Effective mass along ∇z from the ground state's density, in a body-centred tetragonal lattice with space group I422

In the infinite continuum, H = −∇² + (∇²√ρ)/√ρ has ground state √ρ, where

ρ = 1 − 0.3 C₁ + 0.1 C₂ + 0.4 C₃
C₁ = cos x cos y
C₂ = cos x cos z + cos y cos z
C₃ = sin 2x sin y sin z − sin x sin 2y sin z

The coordinates are the phases of the reciprocal basis vectors, in which ∇² = ∂x² + ∂y² + 1.5∂z². For small k along ∇z the lowest band is φ|k|². Bound φ = m/m*, which is also a mean-field condensate's superfluid fraction at this density.

Bounds and percentage ranges are rounded outwards (lower limits down, upper ones up). Percentages come from the printed numbers.

For periodic u, the state √ρ exp(iκ(z + u)) has energy κ²J, where J = ⟨ρ|∇(z + u)|²⟩ is a mean over the cell. The best u is exact to order κ², so φ = min J/1.5. Subdividing the cell proves 0.47 ≤ ρ ≤ 1.73, so φ ≥ 0.47. By Cauchy–Schwarz, any conserved current also gives a lower bound. A uniform one gives φ ≥ 1/⟨1/ρ⟩ ≥ 0.93, and straight streamlines (Leggett) the mean of each line's harmonic mean, φ ≥ 0.95. At fixed z, ρ averages to 1, so no u(z) improves on φ ≤ 1.

Any u has a residual r = ∇·ρ∇(z + u), and correcting it would lower J by exactly ⟨r (−∇·ρ∇)⁻¹ r⟩. Replacing ρ there by its extremes puts the minimum between J − R/0.47 and J − R/1.73, where R = ⟨r (−∇²)⁻¹ r⟩. These 13 waves are needed, with −∇²f = tf:

wave | t | mean square
f₁ = cos x sin z + cos y sin z | 2.5 | 1/2
f₂ = sin 2x sin y cos z − sin x sin 2y cos z | 6.5 | 1/4
f₃ = sin 2z | 6 | 1/2
f₄ = cos 2x cos y sin z + cos x cos 2y sin z | 6.5 | 1/4
f₅ = cos x cos y sin 2z | 8 | 1/8
f₆ = sin 3x sin y − sin x sin 3y | 10 | 1/2
f₇ = cos 2x sin 2z + cos 2y sin 2z | 10 | 1/2
f₈ = sin 3x sin 2y cos z − sin 2x sin 3y cos z | 14.5 | 1/4
f₉ = sin 3x sin y cos 2z − sin x sin 3y cos 2z | 16 | 1/4
f₁₀ = cos 3x cos y sin 2z + cos x cos 3y sin 2z | 16 | 1/4
f₁₁ = cos 4x sin 2z + cos 4y sin 2z | 22 | 1/2
f₁₂ = cos 3x cos 3y sin 2z | 24 | 1/8
f₁₃ = cos 4x cos 2y sin 2z + cos 2x cos 4y sin 2z | 26 | 1/4

∇z·∇C₁ = 0, ∇z·∇C₂ = −1.5 f₁ and ∇z·∇C₃ = 1.5 f₂. So u = 0 has r = −0.15 f₁ + 0.6 f₂ and R = 0.15²×(1/2)/2.5 + 0.6²×(1/4)/6.5 ≈ 0.018346, giving 0.973 ≤ φ ≤ 0.993. Next vary u in f₁ and f₂.

−∇·(C₁∇f₁) = (3/4) f₁ + (7/4) f₄
−∇·(C₂∇f₁) = (3/2) f₃ + 4 f₅ + (5/4) f₇
−∇·(C₃∇f₁) = (3/4) f₆ − (3/2) f₉
−∇·(C₁∇f₂) = −(11/8) f₂ + (19/8) f₈
−∇·(C₂∇f₂) = (7/4) f₆ + (5/2) f₉
−∇·(C₃∇f₂) = (3/4) f₃ − f₅ − (5/8) f₇ + 2 f₁₀ − (11/8) f₁₁ − 3 f₁₂ + (13/8) f₁₃

With coefficients c₁ and c₂, J = 1.5 + 0.15 c₁ − 0.3 c₂ + 1.1375 c₁² + 1.728125 c₂². Near its minimum, u = −0.066 f₁ + 0.087 f₂ has J ≈ 1.482035 and
r = 0.00015 f₁ − 0.0013875 f₂ − 0.0162 f₃ − 0.03465 f₄ + 0.0612 f₅ + 0.004575 f₆ + 0.03 f₇ + 0.0619875 f₈ − 0.06135 f₉ − 0.0696 f₁₀ + 0.04785 f₁₁ + 0.1044 f₁₂ − 0.05655 f₁₃.
Then R ≈ 0.000513 (its largest parts being 15% from f₁₀, 13% from f₈ and 11% from f₉), so 0.98729 ≤ φ ≤ 0.98783. The best u has the symmetry of ∇z·∇ρ, and all such waves up to a cutoff give:

symmetrized waves in u | J/1.5 ≤ | φ ≥ | φ ≤ | width/(1 − φ) | time
4 with t ≤ 6.5 | 0.98798 | 0.98736 | 0.98781 | 3.7% | 3 ms
9 with t ≤ 14 | 0.98790 | 0.98743 | 0.98778 | 2.8% | 9 ms
20 with t ≤ 22 | 0.98776 | 0.98759 | 0.98771 | 0.97% | 4 ms
44 with t ≤ 38 | 0.9876809 | 0.9876720 | 0.9876785 | 0.053% | 4 ms
98 with t ≤ 58.5 | 0.98767666 | 0.98767617 | 0.98767653 | 0.0029% | 2 ms

So 1.01247723 ≤ m*/m ≤ 1.01247761. Second order in ρ − 1 gives 1 − 0.018346/1.5, which is provably too high, by 0.75% to 0.76% of 1 − φ. Along ∇x, φ lies in [0.9720, 0.9721], so that direction is heavier.

Changing the modulation gives:

ρ | second order | certified φ
1 − 0.15 C₁ + 0.05 C₂ + 0.2 C₃ | 0.9969 | [0.9969, 0.9970]
1 + 0.1 C₂ + 0.4 C₃ | 0.9878 | [0.9874, 0.9875]
1 − 0.3 C₁ + 0.4 C₃ | 0.9908 | [0.9910, 0.9911]
1 − 0.3 C₁ + 0.1 C₂ | 0.9970 | [0.9966, 0.9967]